Casimir bounds for Ni₄Cr₃ as a pair of butterflies sharing a wing tip

Sites 1, 3, 6, 7 are Ni²⁺ (s = 1); sites 2, 4, 5 are Cr³⁺ (s = 3/2). H = Σ J Sᵢ·Sⱼ over 10 bonds (model values, cm⁻¹):
J = 20 on 2–3, 5–7
J = 12 on 1–3, 1–4, 4–6, 6–7
J = 8 on 1–2, 5–6
J = 4 on 2–4, 4–5
Bound E₀, the lowest of its 5184 energies, by splitting H into solvable pieces.

Bounds are rounded outwards (lower ones down, upper ones up). Gaps, the slack and its shares come from the printed numbers.

If H is a sum of pieces, E₀ is at least the sum of their lowest eigenvalues. S(A) sums the spins on the sites A, so S(A)² = Σ s(s+1) + 2Σ Sᵢ·Sⱼ. Two such spins of sizes a and b, coupled to c (written a ⊗ b → c), have S(A)·S(B) = [c(c+1) − a(a+1) − b(b+1)]/2. Images are under (1 6)(2 5)(3 7).

Minimizing each bond, E₀ ≥ −2×8×1×(3/2 + 1) − 2×12×1×(1 + 1) − 2×12×1×(3/2 + 1) − 2×20×1×(3/2 + 1) − 2×4×(3/2)×(3/2 + 1) = −278. That would need S₄·S(1,2,5,6) = −2×2.5 − 2×3.75 = −12.5, below its minimum −9.

A star is a site with some of its neighbours. A linear program shares the couplings among stars:
  4 S₄·S(1,2,5,6) ≥ −4×(3/2)×(5 + 1) = −36
  8 S₁·S(2,4) ≥ −8×1×(3 + 1) = −32; likewise S₆·S(4,5)
  12 S₃·S(1,2) ≥ −12×1×(5/2 + 1) = −42; likewise S₇·S(5,6)
  8 S₂·S₃ ≥ −8×1×(3/2 + 1) = −20; likewise S₅·S₇
Pairs in several pieces get their full J: 8 + 4 = 12 on 1–4; 12 + 8 = 20 on 2–3 (and pairs equivalent by symmetry). So E₀ ≥ −36 − 2×32 − 2×42 − 2×20 = −224. No weights do better: ⟨Sᵢ·Sⱼ⟩ = −1.875 on 1–2, 5–6; −1 on 1–3, 6–7; −2.125 on 1–4, 4–6; −2.5 on 2–3, 5–7; −2.375 on 2–4, 4–5 obeys all such inequalities at this energy. But it makes S(1,2,3)² = 7.75 + 2×(−1.875 − 1 − 2.5) = −3, below its minimum 0.75.

Adding triangles:
  4 S₄·S(1,2,5,6) ≥ −4×(3/2)×(5 + 1) = −36
  4 S(1,2,3)² ≥ 4×(1/2)×(3/2) = 3; likewise S(5,6,7)²
  4 S₃·S(1,2) ≥ −4×1×(5/2 + 1) = −14; likewise S₇·S(5,6)
  8 S₄·S(1,6) ≥ −8×(3/2)×(2 + 1) = −36
  8 S₂·S₃ ≥ −8×1×(3/2 + 1) = −20; likewise S₅·S₇
Pairs in several pieces get their full J: 8 + 4 = 12 on 1–3, 1–4; 2×8 + 4 = 20 on 2–3 (and pairs equivalent by symmetry). Subtract the squares' s(s+1) terms, 8×3.75 + 16×2 = 62. So E₀ ≥ −36 + 2×3 − 2×14 − 36 − 2×20 − 62 = −196. Bicliques such as S(1,2)·S(3,4) gain nothing.

S(A)², S(B)² and S(A)·S(B) commute, so mixed pieces are solvable too, bonded or not:
  (5/3) S(1,4)·S(2,6) + (35/18) S(1,4)² + (1/6) S(2,6)² is least at 3/2 ⊗ 5/2 → 1: (5/3)×(−21/4) + (35/18)×(15/4) + (1/6)×(35/4) = 0 [2 images]
  (7/3) S₄·S(1,2,6) + (1/2) S(1,2,6)² is least at 3/2 ⊗ 7/2 → 2: (7/3)×(−27/4) + (1/2)×(63/4) = −63/8 [2 images]
  −(4/3) S₁·S(5,6) + (4/15) S(5,6)² is least at 1 ⊗ 5/2 → 7/2: −(4/3)×(5/2) + (4/15)×(35/4) = −1 [2 images]
  (8/9) S(1,4,6)² ≥ (8/9)×(1/2)×(3/2) = 2/3
  12 S₃·S(1,2) + (12/5) S(1,2)² is least at 1 ⊗ 5/2 → 3/2: 12×(−7/2) + (12/5)×(35/4) = −21 [2 images]
  −(40/9) S₁·S₆ ≥ −(40/9)×1×1 = −40/9
  8 S₂·S₃ ≥ −8×1×(3/2 + 1) = −20; likewise S₅·S₇
Pairs in several pieces get their full J: 24/5 + 5/3 + 1 + 8/15 = 8 on 1–2; 35/9 + 2×7/3 + 16/9 + 5/3 = 12 on 1–4; 1 + 1/3 − 4/3 = 0 on 1–5; 16/9 + 2×5/3 + 2×1 − 2×4/3 − 40/9 = 0 on 1–6; 12 + 8 = 20 on 2–3; 7/3 + 5/3 = 4 on 2–4 (and pairs equivalent by symmetry). Subtract the squares' s(s+1) terms, (40/3)×2 + (103/9)×(15/4) = 835/12. So E₀ ≥ −2×63/8 − 2×1 + 2/3 − 2×21 − 40/9 − 2×20 − 835/12 = −1558/9.

Any state's mean energy bounds E₀ from above. A collinear state with 3, 4, 7 down frustrates 1–2, 5–6 and gives −2×30 − 2×18 − 2×12 − 2×9 + 2×12 = −114. In a coupled state Sᵢ acts as gᵢS(A) (projection theorem), with g = 1 at first. Joining A to B adds the energy K times the product S(A)·S(B), where K = Σ J gᵢgⱼ over the bonds between them:
  Align S(1,6) to 2: g = 1/2.
  S₅ with S₇, 3/2 ⊗ 1 → 1/2: product (0.75 − 3.75 − 2)/2 = −2.5, K = 20, energy −50; g scales by (3.75 − 2.5)/0.75 = 5/3 and −2/3.
  S₂ with S₃, 3/2 ⊗ 1 → 1/2: product (0.75 − 3.75 − 2)/2 = −2.5, K = 20, energy −50; g scales by (3.75 − 2.5)/0.75 = 5/3 and −2/3.
  S(1,6) with S(5,7), 2 ⊗ 1/2 → 5/2: product (8.75 − 6 − 0.75)/2 = 1, K = 8×(1/2)×(5/3) + 12×(−2/3)×(1/2) = 8/3, energy 8/3; g scales by (6 + 1)/8.75 = 4/5 and 1/5.
  S(1,5,6,7) with S(2,3), 5/2 ⊗ 1/2 → 3: product (12 − 8.75 − 0.75)/2 = 1.25, K = 8×(2/5)×(5/3) + 12×(−2/3)×(2/5) = 32/15, energy 8/3; g scales by (8.75 + 1.25)/12 = 5/6 and 1/6.
  S(1,2,3,5,6,7) with S₄, 3 ⊗ 3/2 → 3/2: product (3.75 − 12 − 3.75)/2 = −6, K = 2×12×(1/3) + 2×4×(5/18) = 92/9, energy −184/3.
So E₀ ≤ −2×50 + 2×8/3 − 184/3 = −156, with S = 3/2.

method | certified E₀ | relative gap to −162.35
10 bonds | ≥ −278.00 | 71%
+ 29 stars | ≥ −224.00 | 38%
+ 4 triangles | ≥ −196.00 | 21%
+ 2 bicliques | ≥ −196.00 | 21%
12 pieces as above | ≥ −173.12 | 6.6%
best mixed pieces found (0.1 s) | ≥ −172.41 | 6.2%
SDP, ⟨O†O⟩ ≥ 0 for O linear in the spins (12 moments, <0.1 s) | ≥ −209.46 | 29%
SDP, O quadratic (135 moments, <0.1 s) | ≥ −163.12 | 0.47%
collinear | ≤ −114.00 | 30%
coupled | ≤ −156.00 | 3.9%
diagonalization (blocks ≤ 181, <0.1 s) | −162.36 to −162.35 | 0

Uncertified ⟨Sᵢ·Sⱼ⟩, averaged over images, in the ground state (coupled state in brackets): 1.23 (0.83) on 1–2, −0.91 (−0.33) on 1–3, −2.12 (−2.00) on 1–4, −2.38 (−2.50) on 2–3, −1.78 (−1.67) on 2–4. The last split's slack, −162.35 + 173.12 = 10.77, divides among its pieces by how far their means in that state (from unrounded correlations) exceed their minima:
piece | mean | minimum | share with images
(5/3) S(1,4)·S(2,6) + (35/18) S(1,4)² + (1/6) S(2,6)² | 1.39 | 0 | 26%
12 S₃·S(1,2) + 2.4 S(1,2)² | −19.69 | −21 | 24%
8 S₂·S₃ | −19.00 | −20 | 19%
(7/3) S₄·S(1,2,6) + 0.5 S(1,2,6)² | −6.93 | −7.875 | 18%
−(4/3) S₁·S(5,6) + (4/15) S(5,6)² | −0.53 | −1 | 9%
(8/9) S(1,4,6)² | 1.05 | 2/3 | 4%
−(40/9) S₁·S₆ | −4.30 | −40/9 | 1%
Rounding makes the shares total 101%.

Diagonalization finds S = 3/2 for the ground state. It puts other total spins, led by 1/2, above −160.57, so at least 1.78 cm⁻¹ higher.